¹²¹Nd in the d5/2–g7/2 shell model with a surface delta force

¹²¹Nd is modelled as ten protons and eleven neutrons outside an inert ¹⁰⁰Sn core, in the finite basis of the orbits 1d5/2 and 0g7/2 at ε = 0 and 0.2 MeV. They interact only through the surface delta force −4πA δ(Ω₁₂), with all radial integrals set to 1 and A = 0.25 MeV for pairs of isospin 0 and 0.15 MeV for isospin 1. Bound the ground-state energy E, the lowest of 28,899 levels.

Bounds are rounded outwards (lower ones down, upper ones up). Gaps come from the printed numbers, and each set of other percentages is rounded to sum to 100%, counting any unlisted rest.

Diagonal elements of the interaction V, in MeV:
d5/2–d5/2, J = 0…5: −0.45, −0.41, −0.10, −0.23, −0.04, −0.36
d5/2–g7/2, J = 1…6: −1.29, −0.47, −0.31, −0.32, −0.13, −0.41 (T = 0) and 0, −0.03, 0, −0.08, 0, −0.21 (T = 1)
g7/2–g7/2, J = 0…7: −0.60, −0.52, −0.14, −0.25, −0.07, −0.23, −0.03, −0.41
Between J = 0 pairs in d5/2, g7/2, V ≈ [−0.45, −0.52; −0.52, −0.60].

Average over all determinants of protons (d5/2)⁶ (g7/2)⁴, neutrons (d5/2)⁶ (g7/2)⁵. Pair counts times means of the unrounded V, isospin 0 then 1, are 21·(−0.3214) + 45·(−0.0900) for d5/2–d5/2, 27·(−0.3750) + 81·(−0.0750) for d5/2–g7/2 and 11.25·(−0.3333) + 24.75·(−0.0857) for g7/2–g7/2. With Σε = 1.8, this centroid gives E ≤ −31.07.

H is the sum over 210 pairs of V + (ε₁ + ε₂)/20, whose lowest eigenvalues, with their (J, T), are at least −1.739 (1, 0), −1.039 (0, 1), −0.460 (1, 0), −0.457 (2, 0) and −0.453 (3, 0). So E ≥ 210·(−1.739) ≥ −365.19. By Sasaki's bound one pair state holds at most (21 − 1)/2 = 10 pairs, so filling the multiplets gives E ≥ 30·(−1.739) + 30·(−1.039) + 30·(−0.460) + 50·(−0.457) + 70·(−0.453) ≥ −151.70.

Minimizing ⟨H⟩ over two-body density matrices that obey necessary conditions gives a lower bound. Coupled to good angular momentum, the matrix has 43 entries, with ⟨T²⟩ ≥ 3/4. D, Q and G require ⟨O†O⟩ ≥ 0 for O = aa, a†a† and a†a, and T1 and T2 require ⟨O†O + OO†⟩ ≥ 0 for a†a†a† and a†a†a, in blocks labelled by the rank and isospin of O. Where a row's optimum clearly violates a block not yet imposed, one is named.
conditions | blocks, largest size | E ≥ | gap | violated eigenvalue | time
D | 14, 3 | −260.12 | 5406% | G(1, 0): −14 | 20 ms
DQ | 28, 3 | −54.32 | 459% | G(1, 0): −1.3 | 30 ms
DG | 30, 4 | −37.27 | 49% | Q(4, 1): −0.17 | 60 ms
DQG | 44, 4 | −36.86 | 39% | T2(1/2, 1/2): −0.12 | 70 ms
+T1 | 63, 17 | −36.86 | 39% | T2(1/2, 1/2): −0.12 | 0.2 s
+T2 | 84, 49 | −36.16 | 22% | – | 0.5 s
From above, Hartree–Fock (0.4 s) gives −32.98 and diagonalization (28,899 states, 4 s) gives −35.23. So −36.16 ≤ E ≤ −35.23 MeV, with the lower bound from the +T2 row, whose own certificate isn't printed. Gaps to that upper bound are shares of 4.16 MeV, the trial state's gain below the centroid.

In the trial state, the DQG certificate's squares make up its gap of 1.63 MeV (G 86%, Q 14%). Of its 16 G blocks, these matter most. Listed, from unrounded values, are the lowest eigenvalue at the DQ optimum, the MeV lost if the block is dropped, its squares' value in the trial state, and the main transitions in its leading square.
block | eigenvalue | loss | value | transitions
(1, 0) | −1.25 | 3.0 | 0.18 | 39% g7/2→d5/2, 26% d5/2→g7/2, 24% g7/2→g7/2
(5, 0) | −1.25 | 2.2 | 0.19 | 37% g7/2→d5/2, 26% g7/2→g7/2, 25% d5/2→g7/2
(3, 0) | −1.25 | 0.89 | 0.13 | 45% g7/2→g7/2, 31% d5/2→d5/2, 16% g7/2→d5/2
(1, 1) | −0.25 | 0.61 | 0.47 | 36% g7/2→d5/2, 30% d5/2→g7/2, 24% g7/2→g7/2
(4, 1) | −0.25 | 0.18 | 0.09 | 35% g7/2→g7/2, 25% g7/2→d5/2, 24% d5/2→d5/2
(2, 1) | −0.25 | 0.17 | 0.16 | 51% g7/2→g7/2, 37% d5/2→d5/2, 9% g7/2→d5/2
(6, 1) | −0.25 | 0.14 | 0.18 | 52% g7/2→d5/2, 34% d5/2→g7/2, 14% g7/2→g7/2

The orbits' occupations (uncertified), and the number of pairs in the fullest J = 0 isotriplet, with I the total spin:
optimum | d5/2 | g7/2 | pairs | ⟨I²⟩
DQ | 9.15 | 11.85 | 15.00 | −436.6
DQG | 9.23 | 11.77 | 2.22 | 0.0
+T1 | 9.23 | 11.77 | 2.22 | 0.0
+T2 | 9.48 | 11.52 | 2.61 | 0.2
Hartree–Fock | 9.69 | 11.31 | 2.17 | 31.8
diagonalization | 9.46 | 11.54 | 2.41 | 8.8
The +T2 optimum is still no state, as an odd number of nucleons has ⟨I²⟩ ≥ 3/4.

With ⟨H⟩ ≤ −35.23 added, the last rung proves that the lowest state has, on average, 7.38 to 11.13 nucleons in d5/2 and 9.87 to 13.62 in g7/2. So d5/2 holds at least 0.87 fewer than the 12 of simple filling.